How densely can bosons fill a Landau level with some angular momenta forbidden?

Bosons with two flavours occupy one Landau level of the infinite plane, with magnetic length 1, and m is a pair's relative angular momentum. We bound the greatest filling ν, in particles per flux quantum, at which (a) no pair has m = 0 or 4; (b) no pair has m = 0, 4 or 5; (c) no pair has m = 0, 1, 2, 3 or 4.

Ceilings on ν are rounded up, and ratios come from the printed numbers.

The guiding centres Rⱼ have a structure factor s = ⟨|Σⱼ exp(ik·Rⱼ)|²⟩/N ≥ 0, averaged over angles and without the mean density's peak. Write x = k² and [f] = ∫s f exp(−x/2) dx. A particle has on average aₘ = 2ν − 2(−1)ᵐ + [Lₘ] ≥ 0 partners of relative angular momentum m, with Laguerre's Lₘ(x). Swapping a pair's flavours gives (−1)ᵐ, so the SU(2) generators' structure factor, also nonnegative, has moments [Lₘ]′ = 3 + (1/2)aₘ for even m and −3 − (3/2)aₘ for odd m. A nonnegative function has a nonnegative moment, and adding amplitudes until only ν is left caps ν. Interval arithmetic proves each inequality for all x ≥ 0.

(a) a₀ = a₄ = 0. Halperin's state, with powers 6 (like) and 5 (unlike), reaches ν = 2/11.
W = 0.935L₀ + 0.042L₁ − 0.008L₂ + 0.0105L₃ + 0.021L₄ = 1.0005 − 0.1415x + 0.1495x²/2 − 0.0945x³/6 + 0.021x⁴/24 ≥ 0
Y = 0.054L₀ + 0.028L₁ + 0.016L₂ + 0.007L₃ + 0.004L₄ = 0.109 − 0.097x + 0.061x²/2 − 0.023x³/6 + 0.004x⁴/24 ≥ 0

x | 0.5 | 1 | 2 | 3 | 4 | 9.1 | 9.5 | 15
W | 0.947 | 0.919 | 0.905 | 0.894 | 0.847 | 0.034 | 0.026 | 6.837
Y | 0.068 | 0.039 | 0.009 | 0.003 | 0.006 | 0.006 | 0.011 | 1.017

So 0 ≤ [W] + [Y]′ = 1.908 − 2.001ν, and ν ≤ 0.9536.

(b) a₀ = a₄ = a₅ = 0. Laughlin's Π(zᵢ − zⱼ)⁶, in one flavour, reaches ν = 1/6.
W = 0.935L₀ + 0.0435L₁ − 0.0085L₂ + 0.009L₃ + 0.021L₄ = 1 − 0.1375x + 0.1445x²/2 − 0.093x³/6 + 0.021x⁴/24 ≥ 0
Y = 0.056L₀ + 0.029L₁ + 0.017L₂ + 0.006L₃ + 0.004L₄ = 0.112 − 0.097x + 0.059x²/2 − 0.022x³/6 + 0.004x⁴/24 ≥ 0

x | 0.5 | 1 | 2 | 3 | 4 | 9.1 | 9.5 | 15
W | 0.947 | 0.920 | 0.904 | 0.890 | 0.838 | 0.052 | 0.052 | 7.178
Y | 0.070 | 0.041 | 0.009 | 0.001 | 0.004 | 0.052 | 0.067 | 1.357

So 0 ≤ [W] + [Y]′ = 1.916 − 2ν, and ν ≤ 0.9580.

(c) a₀ = a₁ = a₂ = a₃ = a₄ = 0. Halperin's state, with powers 6 (like) and 5 (unlike), reaches ν = 2/11.
W = 0.459L₀ + 0.25L₁ + 0.167L₂ + 0.083L₃ + 0.042L₄ = 1.001 − 1.001x + 0.668x²/2 − 0.251x³/6 + 0.042x⁴/24 ≥ 0

x | 0.5 | 1.2 | 2.5 | 4 | 6.8 | 9.5 | 15
W | 0.579 | 0.212 | 0.001 | 0.112 | 0.226 | 0.022 | 8.542

So 0 ≤ [W] = 0.67 − 2.002ν, and ν ≤ 0.3347.

Optimized ceilings on ν follow, first from the pair constraints up to a given m, and last with one group of them left out.

Constraints | (a) | (b) | (c) | Time
m ≤ 4 | 0.9481 | – | 0.3334 | 0.05 s
m ≤ 5 | 0.9481 | 0.9481 | 0.3334 | 0.04 s
m ≤ 7 | 0.9167 | 0.9004 | 0.3334 | 0.06 s
m ≤ 11 | 0.9007 | 0.8924 | 0.3178 | 0.1 s
m ≤ 15 | 0.8985 | 0.8919 | 0.3116 | 0.1 s
m ≤ 19 | 0.8981 | 0.8918 | 0.3091 | 0.2 s
m ≤ 19 without aₘ ≥ 0 | 0.9214 | 0.9049 | 0.3314 | –
m ≤ 19 without the flavour channel | 1.0001 | 0.9186 | 0.3222 | –

So the greatest filling lies (a) between 2/11 and 0.8981, a ratio of 4.94; (b) between 1/6 and 0.8918, a ratio of 5.35; (c) between 2/11 and 0.3091, a ratio of 1.70. With pair constraints alone, the relaxations' optima begin with these uncertified amplitudes, where 0 means under 0.0005:

m | 0 | 1 | 2 | 3 | 4 | 5 | 6 | 7 | 8 | 9
(a) aₘ | 0 | 2.31 | 3.70 | 0 | 0 | 2.24 | 6.76 | 0 | 0 | 0
(b) aₘ | 0 | 2.32 | 3.23 | 1.03 | 0 | 0 | 8.50 | 0 | 0 | 0
(c) aₘ | 0 | 0 | 0 | 0 | 0 | 3.52 | 2.52 | 0 | 0 | 0